Three charges, L = 1 with even parity: a lower bound from the local energy, built term by term

Particles 1, 2 and 3 move with masses 1, 10 and 0.5 and charges −1, −1 and 4, and their centre of mass is at rest. The distances of 1 and 2 from 3 are a and b, and from each other u. Throughout, ∇² stands for Σ∇ᵢ²/mᵢ and ∇f·∇g for Σ∇ᵢf·∇ᵢg/mᵢ, summed over the moving particles. E is the lowest level with orbital angular momentum 1 and even parity. In units with ħ = 1, in which the Coulomb energy of unit charges at unit distance is 1,
  H = −∇²/2 + V, with V = −4/a − 4/b + 1/u.
A large variational calculation gives E ≈ −1.57492 (computed), and the continuum for this symmetry starts at −20/21 (the symmetry rules out s orbitals). The task is to prove a lower bound without a basis set.

The configurations are |a − b| ≤ u ≤ a + b. The cosines of the triangle's angles at 1, 2 and 3 are c₁ = (a² + u² − b²)/(2au), c₂ = (b² + u² − a²)/(2bu) and c = (a² + b² − u²)/(2ab). The Cartesian coordinates x₁, y₁, x₂, y₂ are measured from 3. The lowest state with angular momentum 0 about the z axis is unique and has no nodes beyond those that its symmetry forces, so it is χ times a function of a, b and u, where χ = x₁y₂ − y₁x₂. As ∇²χ = 0, ∇²(χf) = χΔf, where Δf = ∇²f + 2∇χ·∇f/χ. Then
  |∇a|² = 3, |∇b|² = 21/10, |∇u|² = 11/10, ∇a·∇b = 2c, ∇a·∇u = c₁, ∇b·∇u = c₂/10, Δa = 12/a, Δb = 42/(5b), Δu = 22/(5u).

The local energy of φ = χ exp(−S) is
  W = Hφ/φ = V + ΔS/2 − |∇S|²/2.
For any state ψ of this form, integration by parts gives ⟨ψ|H − W|ψ⟩ = ∫|∇ψ − ψ∇φ/φ|²/2 ≥ 0, so E ≥ inf W (Barta's inequality). Here S must be finite inside the region. It may have cusps, but no kink across a surface, which would add a delta function to W. W is concave in the coefficients of S, so optimizing them is a convex problem with one constraint for each configuration, and only a few constraints are active. Adding a multiple of f to S changes W at the rate Δf/2 − ∇S·∇f. It can raise the best bound by at most its coefficient times the sum of these rates, weighted by the active constraints' Lagrange multipliers. Limits are for ε → 0⁺. Where W diverges, the constraint is that its leading coefficient is not negative, and the rates are those of that coefficient. The rates use the printed coefficients. Multipliers and optimized values are only computed. The multipliers add up to 1, apart from those where W diverges, and negligible ones are left out. “Proved” means that W ≥ the bound, with its denominators cleared, was verified rigorously for all configurations by Bernstein subdivision. Proved bounds are rounded down, and the gaps and their percentages come from the bounds and E as printed.

Start with S = αa + βb + γu, for which
  W = 2(3α − 2)/a + (21β − 20)/(5b) + (11γ + 5)/(5u) − 3α²/2 − 21β²/20 − 11γ²/20 − 2αβc − αγc₁ − βγc₂/10.
With γ = 0, β = 0.96 and α = 0.67, E ≥ −2.93 is proved, which leaves a gap of 1.4 to the computed E.
At the optimum, the active constraints are:
  (1) a = 1/ε + 2, b = 2, u = 1/ε (particle 1 far away, in line on the same side of 3): W → −1.5α² − 2αβ − αγ − 1.05β² + 0.1βγ − 0.55γ² + 2.1β − 2, multiplier 0.5
  (2) a = 2, b = 1/ε + 2, u = 1/ε (particle 2 far away, in line on the same side of 3): W → −1.5α² − 2αβ + αγ − 1.05β² − 0.1βγ − 0.55γ² + 3α − 2, multiplier 0.5
  (3) a = 2 + ε, b = ε, u = 2 (particle 2 at 3, in line on the same side of 3): εW → 4.2β − 4, multiplier 0.54
  (4) a = ε, b = 2 + ε, u = 2 (particle 1 at 3, in line on the same side of 3): εW → 6α − 4, multiplier 0.4
Constraint (1) lies on a = 1/ε + ℓ, b = ℓ, u = 1/ε for some ℓ, where
  W → (21β − 20)/(5ℓ) − 3(α + 2β/3 + γ/3)²/2 − 23(β − γ)²/60.

Each new term comes from a scan of simple ones, with constants sized from the variational wave function. Every candidate in turn is added, with all the coefficients roughly optimized, and one is picked by how much of the gap it closes, with a penalty for a long Δf. The other candidates shown are sampled afterwards, favouring those that gain, but leaving out any that beat it or nearly tie. Pairs of the candidates shown are tried too, though some may be skipped. A pair is kept only if it looks clearly better than those tried that include the term picked and have no tiny coefficient. The search also tries dropping a term that it added earlier, or changing any constant in it. These tries are reported only when they are adopted.

Round 1. About 180 candidates are tried for a term δf, including these:
  f = ab/(a + b), Δf = (42a⁴ + 41a³b + 50ab³ − 20abu² + 60b⁴)/(5ab(a + b)³).
  f = ln(10 + a − b + u), Δf = 12/(a(10 + a − b + u)) − 42/(5b(10 + a − b + u)) + 22/(5u(10 + a − b + u)) − (31 − 20c + 10c₁ − c₂)/(5(10 + a − b + u)²).
  f = ln(10 + b), Δf = 42/(5b(10 + b)) − 21/(10(10 + b)²).
  f = (a − b)/(2 + a + b), Δf = 12/(a(2 + a + b)) − 42/(5b(2 + a + b)) − 12(a − b)/(a(2 + a + b)²) − 42(a − b)/(5b(2 + a + b)²) − 9/(5(2 + a + b)²) + (51 + 40c)(a − b)/(5(2 + a + b)³).
  f = ln(5 + a² + b²), Δf = 51/(5 + a² + b²) − 12a²/(5 + a² + b²)² − 42b²/(5(5 + a² + b²)²) − 16abc/(5 + a² + b²)².
  f = b²/(5 + a + u), Δf = 21/(5 + a + u) − 12b²/(a(5 + a + u)²) − 22b²/(5u(5 + a + u)²) − 2b(20c + c₂)/(5(5 + a + u)²) + b²(41 + 20c₁)/(5(5 + a + u)³).
  f = ab/(20 + a + b)², Δf = 42a/(5b(20 + a + b)²) + 12b/(a(20 + a + b)²) + 4c/(20 + a + b)² − 2a(63 + 20c)/(5(20 + a + b)³) − 4b(9 + 2c)/(20 + a + b)³ + 3ab(51 + 40c)/(5(20 + a + b)⁴).
The rates are left out, because not all their weighted sums are reliable.
With all the coefficients optimized again:
  f | best δ | bound
  ab/(a + b) | 0.063 | −2.68
  ln(10 + a − b + u) | 5.2 | −2.74
  ln(10 + b) | 2.3 | −2.81
  (a − b)/(2 + a + b) | no gain (meaning under about 1% of what is left to gain)
  ln(5 + a² + b²) | no gain
  b²/(5 + a + u) | −0.12 | −2.77
  ab/(20 + a + b)² | no gain
Some of their pairs, including the one that looked best, as δf + ηg:
  f | g | best δ, η | bound
  ab/(a + b) | ln(10 + a − b + u) | 0.18, 4.7 | −2.28
  ln(5 + a² + b²) | b²/(5 + a + u) | −0.013, −0.12 | −2.76
  ln(10 + a − b + u) | ln(10 + b) | 7.8, 9.4 | −2.08
  ln(5 + a² + b²) | ab/(20 + a + b)² | −0.42, 1.0 | −2.89
Keep ln(10 + a − b + u) and ln(10 + b), so that S = αa + βb + γu + δ ln(10 + a − b + u) + η ln(10 + b).
With η = 9, δ = 7.7, γ = −0.2, β = 0.83 and α = −0.09, E ≥ −2.1 is proved, which leaves a gap of 0.53.
At the optimum, the active constraints are:
  (1) a = 5.3, b = 2.1, u = 3.2 (in line on the same side of 3): multiplier 0.86
  (2) a = 0.27, b = 1/ε, u = 1/ε + 0.27 (particle 2 far away, in line on opposite sides of 3): multiplier 0.1
  (3) a = 1/ε, b = 4, u = 1/ε + 4 (particle 1 far away, in line on opposite sides of 3): multiplier 0.04
  (4) a = ε + ε², b = ε², u = ε (both at 3, in line on the same side of 3): ε²W → 4.2β − 0.42δ + 0.42η − 4, multiplier 0.2
Constraint (2) lies on a = ℓ, b = 1/ε, u = 1/ε + ℓ for some ℓ, where
  W → 2(3α − 2)/ℓ − 23(β + γ)²/60 + 6δ/(ℓ(10 + 2ℓ)) − 6δ/(10 + 2ℓ)² − 3(α − 2β/3 + γ/3 + 2δ/(10 + 2ℓ))²/2.

Round 2. About 170 candidates are tried for a term ζf, including these:
  f = ln(30 + a² + u²), Δf = 41/(30 + a² + u²) − 12a²/(30 + a² + u²)² − 22u²/(5(30 + a² + u²)²) − 8auc₁/(30 + a² + u²)².
  f = ln(30 + u²), Δf = 11/(30 + u²) − 22u²/(5(30 + u²)²).
  f = ln(2 + b²), Δf = 21/(2 + b²) − 42b²/(5(2 + b²)²).
  f = u/(5 + a + b), Δf = 22/(5u(5 + a + b)) − (10c₁ + c₂)/(5(5 + a + b)²) − 12u/(a(5 + a + b)²) − 42u/(5b(5 + a + b)²) + u(51 + 40c)/(5(5 + a + b)³).
  f = a²/(2 + b + u), Δf = 30/(2 + b + u) − 42a²/(5b(2 + b + u)²) − 22a²/(5u(2 + b + u)²) − 4a(2c + c₁)/(2 + b + u)² + 2a²(16 + c₂)/(5(2 + b + u)³).
With all the coefficients optimized again:
  f | rates at (1), (2), (3), (4) | weighted sum | best ζ | bound
  ln(30 + a² + u²) | −0.37, 0, 0, 0 | −0.32 | −1.3 | −1.85
  ln(30 + u²) | 0.033, 0, 0, 0 | 0.028 | 4.3 | −2.02
  ln(2 + b²) | −0.81, 0, −1.1, 0 | −0.74 | −0.17 | −1.99
  u/(5 + a + b) | 0.093, 0, 0, 0 | 0.080 | 0.51 | −2.05
  a²/(2 + b + u) | −3.1, 0, 8.9, 0 | −2.3 | −0.31 | −1.78
Keep a²/(2 + b + u), so that S = αa + βb + γu + δ ln(10 + a − b + u) + η ln(10 + b) + ζa²/(2 + b + u).
With ζ = −0.3, η = 8, δ = 2, γ = 0.3, β = 0.36 and α = 0.52, E ≥ −1.8 is proved, which leaves a gap of 0.23.
At the optimum, the active constraints are:
  (1) a = 3.16, b = 1.89, u = 2.83 (62° apart as seen from 3): multiplier 0.89
  (2) a = 0.84, b = 3.93, u = 3.09 (in line on the same side of 3): multiplier 0.11
  (3) a = ε + ε², b = ε², u = ε (both at 3, in line on the same side of 3): ε²W → 4.2β − 0.42δ + 0.42η − 4, multiplier 0.071

Round 3. The term ln(10 + a − b + u) now adds little, as the others alone can reach −1.790.
Drop it, so that S = αa + βb + γu + η ln(10 + b) + ζa²/(2 + b + u).
With ζ = −0.4, η = 8, γ = 0.4, β = 0.16 and α = 0.78, E ≥ −1.8 is proved, which leaves a gap of 0.23.
At the optimum, the active constraints are:
  (1) a = 3.2, b = 1.7, u = 2.9 (64° apart as seen from 3): multiplier 0.83
  (2) a = 1.1, b = 4.2, u = 3.1 (in line on the same side of 3): multiplier 0.17
  (3) a = ε + ε², b = ε², u = ε (both at 3, in line on the same side of 3): ε²W → 4.2β + 0.42η − 4, multiplier 0.041

Round 4. About 180 candidates are tried for a term δf, including these:
  f = (b − u)³/(1 + a)², Δf = 126(b − u)²/(5b(1 + a)²) − 66(b − u)²/(5u(1 + a)²) + 6(16 − c₂)(b − u)/(5(1 + a)²) − 24(b − u)³/(a(1 + a)³) + 12(b − u)²(c₁ − 2c)/(1 + a)³ + 18(b − u)³/(1 + a)⁴.
  f = ln(30 + u²).
  f = u²/(2 + a + b)², Δf = 11/(2 + a + b)² − 24u²/(a(2 + a + b)³) − 84u²/(5b(2 + a + b)³) − 4u(10c₁ + c₂)/(5(2 + a + b)³) + 3u²(51 + 40c)/(5(2 + a + b)⁴).
  f = (u − a)²/(2 + a + u), Δf = −24(u − a)/(a(2 + a + u)) + 44(u − a)/(5u(2 + a + u)) + (41 − 20c₁)/(5(2 + a + u)) − 12(u − a)²/(a(2 + a + u)²) − 22(u − a)²/(5u(2 + a + u)²) + 38(u − a)/(5(2 + a + u)²) + (41 + 20c₁)(u − a)²/(5(2 + a + u)³).
With all the coefficients optimized again:
  f | rates at (1), (2), (3) | weighted sum | best δ | bound
  (b − u)³/(1 + a)² | −0.66, −2.5, 0 | −0.97 | −0.067 | −1.756
  ln(30 + u²) | −0.0032, 0.15, 0 | 0.023 | 2.4 | −1.762
  u²/(2 + a + b)² | 0.073, 0.22, 0 | 0.098 | 0.82 | −1.729
  (u − a)²/(2 + a + u) | 0.25, −0.067, 0 | 0.20 | 0.037 | −1.785
Keep u²/(2 + a + b)², so that S = αa + βb + γu + η ln(10 + b) + ζa²/(2 + b + u) + δu²/(2 + a + b)².
With δ = 0.8, ζ = −0.4, η = 8, γ = 0.3, β = 0.184 and α = 0.8, E ≥ −1.737 is proved, which leaves a gap of 0.16.
At the optimum, the active constraints are:
  (1) a = 3.21, b = 1.9, u = 2.85 (62° apart as seen from 3): multiplier 0.84
  (2) a = 1.5, b = 4.7, u = 3.2 (in line on the same side of 3): multiplier 0.12
  (3) a = 2.16, b = 0.45, u = 2.61 (in line on opposite sides of 3): multiplier 0.04
  (4) a = ε, b = 4 + ε, u = 4 (particle 1 at 3, in line on the same side of 3): εW → 6α − 8δ/9 − 4, multiplier 0.036

Round 5. About 170 candidates are tried for a term κf, including these:
  f = u²/(10 + u), Δf = 11/(10 + u) − 44u/(5(10 + u)²) + 11u²/(5(10 + u)³).
  f = u²/(a + b), Δf = 11/(a + b) − 12u²/(a(a + b)²) − 42u²/(5b(a + b)²) − 2u(10c₁ + c₂)/(5(a + b)²) + u²(51 + 40c)/(5(a + b)³).
  f = abu/(3 + a + b + u)².
  f = abu/(10 + a + b + u)².
  f = u²/(3 + u), Δf = 11/(3 + u) − 44u/(5(3 + u)²) + 11u²/(5(3 + u)³).
With all the coefficients optimized again:
  f | rates at (1), (2), (3), (4) | weighted sum | best κ | bound
  u²/(10 + u) | 0.021, 0.41, −0.027, 0 | 0.066 | 0.47 | −1.709
  u²/(a + b) | 0.562, 1.83, −11.5, −6 | 0.016 | no gain
  abu/(3 + a + b + u)² | −0.044, 0.030, 0.54, 0.79 | 0.017 | 0.64 | −1.724
  abu/(10 + a + b + u)² | −0.013, 0.019, 0.17, 0.30 | 0.0090 | 0.64 | −1.725
  u²/(3 + u) | −0.0090, 0.69, −0.10, 0 | 0.071 | 0.81 | −1.697
Keep u²/(3 + u), so that S = αa + βb + γu + η ln(10 + b) + ζa²/(2 + b + u) + δu²/(2 + a + b)² + κu²/(3 + u).
With κ = 0.8, δ = 0.8, ζ = −0.38, η = 8, γ = −0.3, β = 0.18 and α = 0.786, E ≥ −1.701 is proved, which leaves a gap of 0.13.
At the optimum, the active constraints are:
  (1) a = 4.05, b = 1.95, u = 3.54 (61° apart as seen from 3): multiplier 0.75
  (2) a = 1.2, b = 3.2, u = 2 (in line on the same side of 3): multiplier 0.17
  (3) a = 2.27, b = 0.45, u = 2.72 (in line on opposite sides of 3): multiplier 0.05
  (4) a = 1/ε, b = 4, u = 1/ε + 4 (particle 1 far away, in line on opposite sides of 3): multiplier 0.03
  (5) a = ε, b = 4 + ε, u = 4 (particle 1 at 3, in line on the same side of 3): εW → 6α − 8δ/9 − 4, multiplier 0.026
Constraint (4) lies on a = 1/ε, b = ℓ, u = 1/ε + ℓ for some ℓ, where
  W → (21β − 21ζ − 20)/(5ℓ) + 21η/(5ℓ(10 + ℓ)) − 21η/(20(10 + ℓ)²) − 3(α − 2β/3 + γ/3 + 7ζ/3 + κ/3 − 2η/(3(10 + ℓ)))²/2 − 23(β + γ − 2ζ + κ + η/(10 + ℓ))²/60.

Round 6. About 160 candidates are tried for a term νf, including these:
  f = ab/(a + b + u), Δf = (a³ − 3a²b + 83a²u − 30ab² − 80abu + 20au² + 10b³ + 110b²u + 20bu² − 20u³)/(10abu(a + b + u)).
  f = b²/(2 + a + u)², Δf = 21/(2 + a + u)² − 24b²/(a(2 + a + u)³) − 44b²/(5u(2 + a + u)³) − 4b(20c + c₂)/(5(2 + a + u)³) + 3b²(41 + 20c₁)/(5(2 + a + u)⁴).
  f = ab/(10 + a + b + u).
  f = ab/(3 + a + b + u).
  f = (u − a)²/(20 + a + u).
With all the coefficients optimized again:
  f | rates at (1), (2), (3), (4), (5) | weighted sum | best ν | bound
  ab/(a + b + u) | −0.17, 0.48, 2.8, −0.68, 3 | 0.15 | 0.27 | −1.669
  b²/(2 + a + u)² | 0.027, −0.87, 0.20, 0, −0.89 | −0.14 | −0.41 | −1.664
  ab/(10 + a + b + u) | −0.082, 0.28, 1.1, −0.68, 1.3 | 0.055 | 0.26 | −1.689
  ab/(3 + a + b + u) | −0.13, 0.41, 1.9, −0.68, 2.2 | 0.10 | 0.26 | −1.682
  (u − a)²/(20 + a + u) | 0.060, 0.23, −0.026, 0, −2.2 | 0.026 | no gain
Keep b²/(2 + a + u)², so that S = αa + βb + γu + η ln(10 + b) + ζa²/(2 + b + u) + δu²/(2 + a + b)² + κu²/(3 + u) + νb²/(2 + a + u)².
With ν = −0.4, κ = 0.8, δ = 0.7, ζ = −0.336, η = 5.1, γ = −0.31, β = 0.467 and α = 0.712, E ≥ −1.666 is proved, which leaves a gap of 0.091.
At the optimum, the active constraints are:
  (1) a = 2.08, b = 1.61, u = 1.99 (64° apart as seen from 3): multiplier 0.5
  (2) a = 6.4, b = 3, u = 5.2 (53° apart as seen from 3): multiplier 0.44
  (3) a = 1.8, b = 0.4, u = 2.2 (in line on opposite sides of 3): multiplier 0.03
  (4) a = 1/ε, b = 5, u = 1/ε + 5 (particle 1 far away, in line on opposite sides of 3): multiplier 0.02
  (5) a = 2.2, b = 4.6, u = 3.4 (44° apart as seen from 3): multiplier 0.01
  (6) a = ε, b = 4 + ε, u = 4 (particle 1 at 3, in line on the same side of 3): εW → 6α − 8δ/9 − 8ν/9 − 4, multiplier 0.043

Round 7. About 160 candidates are tried for a term τf, including these:
  f = (b − u)³/(3 + a)², Δf = 126(b − u)²/(5b(3 + a)²) − 66(b − u)²/(5u(3 + a)²) + 6(16 − c₂)(b − u)/(5(3 + a)²) − 24(b − u)³/(a(3 + a)³) + 12(b − u)²(c₁ − 2c)/(3 + a)³ + 18(b − u)³/(3 + a)⁴.
  f = ln(3 + a), Δf = 12/(a(3 + a)) − 3/(3 + a)².
  f = b²/(20 + a + u)², Δf = 21/(20 + a + u)² − 24b²/(a(20 + a + u)³) − 44b²/(5u(20 + a + u)³) − 4b(20c + c₂)/(5(20 + a + u)³) + 3b²(41 + 20c₁)/(5(20 + a + u)⁴).
  f = ln(5 + b + u), Δf = 42/(5b(5 + b + u)) + 22/(5u(5 + b + u)) − (16 + c₂)/(5(5 + b + u)²).
  f = ln(1 + (u − a)²), Δf = −24(u − a)/(a(1 + (u − a)²)) + 44(u − a)/(5u(1 + (u − a)²)) + (41 − 20c₁)/(5(1 + (u − a)²)) + 2(20c₁ − 41)(u − a)²/(5(1 + (u − a)²)²).
  f = 1/(10 + a + b + u), Δf = −12/(a(10 + a + b + u)²) − 42/(5b(10 + a + b + u)²) − 22/(5u(10 + a + b + u)²) + 2(31 + 20c + 10c₁ + c₂)/(5(10 + a + b + u)³).
  f = bu/(30 + a + b + u).
With all the coefficients optimized again:
  f | rates at (1), (2), (3), (4), (5), (6) | weighted sum | best τ | bound
  (b − u)³/(3 + a)² | −0.14, −0.38, 4.0, 1.2, 0.026, 0 | −0.093 | −0.027 | −1.662
  ln(3 + a) | 0.048, −0.18, 0.69, 0, −0.043, 2 | 0.051 | 0.54 | −1.648
  b²/(20 + a + u)² | 0.0049, −0.0026, 0.017, 0, −0.020, −0.014 | 0.0010 | 2.2 | −1.662
  ln(5 + b + u) | 0.064, −0.11, 1.2, 0, −0.10, 0 | 0.019 | 1.3 | −1.652
  ln(1 + (u − a)²) | 2.7, −1.2, −1.2, −1.0, −0.13, −2.8 | 0.64 | 0.0043 | −1.663
  1/(10 + a + b + u) | −0.0028, 0.0054, −0.061, 0, 0.0039, −0.019 | −0.0016 | −7.4 | −1.656
  bu/(30 + a + b + u) | 0.028, −0.12, 0.59, −0.78, −0.089, −0.066 | −0.040 | −0.68 | −1.652
Keep ln(3 + a), so that S = αa + βb + γu + η ln(10 + b) + ζa²/(2 + b + u) + δu²/(2 + a + b)² + κu²/(3 + u) + νb²/(2 + a + u)² + τ ln(3 + a).
With τ = 0.5, ν = −0.6, κ = 1, δ = 0.8, ζ = −0.26, η = 5, γ = −0.44, β = 0.504 and α = 0.56, E ≥ −1.652 is proved, which leaves a gap of 0.077.

In all, S = 0.56a + 0.504b − 0.44u + 5 ln(10 + b) − 0.26a²/(2 + b + u) + 0.8u²/(2 + a + b)² + u²/(3 + u) − 0.6b²/(2 + a + u)² + 0.5 ln(3 + a)
gives E ≥ −1.652. The gap is 5.7% of the first one, and 12% of the binding energy. Optimized, all the terms give −1.648, and leaving out one that was added earlier would give:
  without ln(10 + b): −2.74
  without a²/(2 + b + u): −1.753
  without u²/(2 + a + b)²: −1.710
  without u²/(3 + u): −1.702
  without b²/(2 + a + u)²: −1.691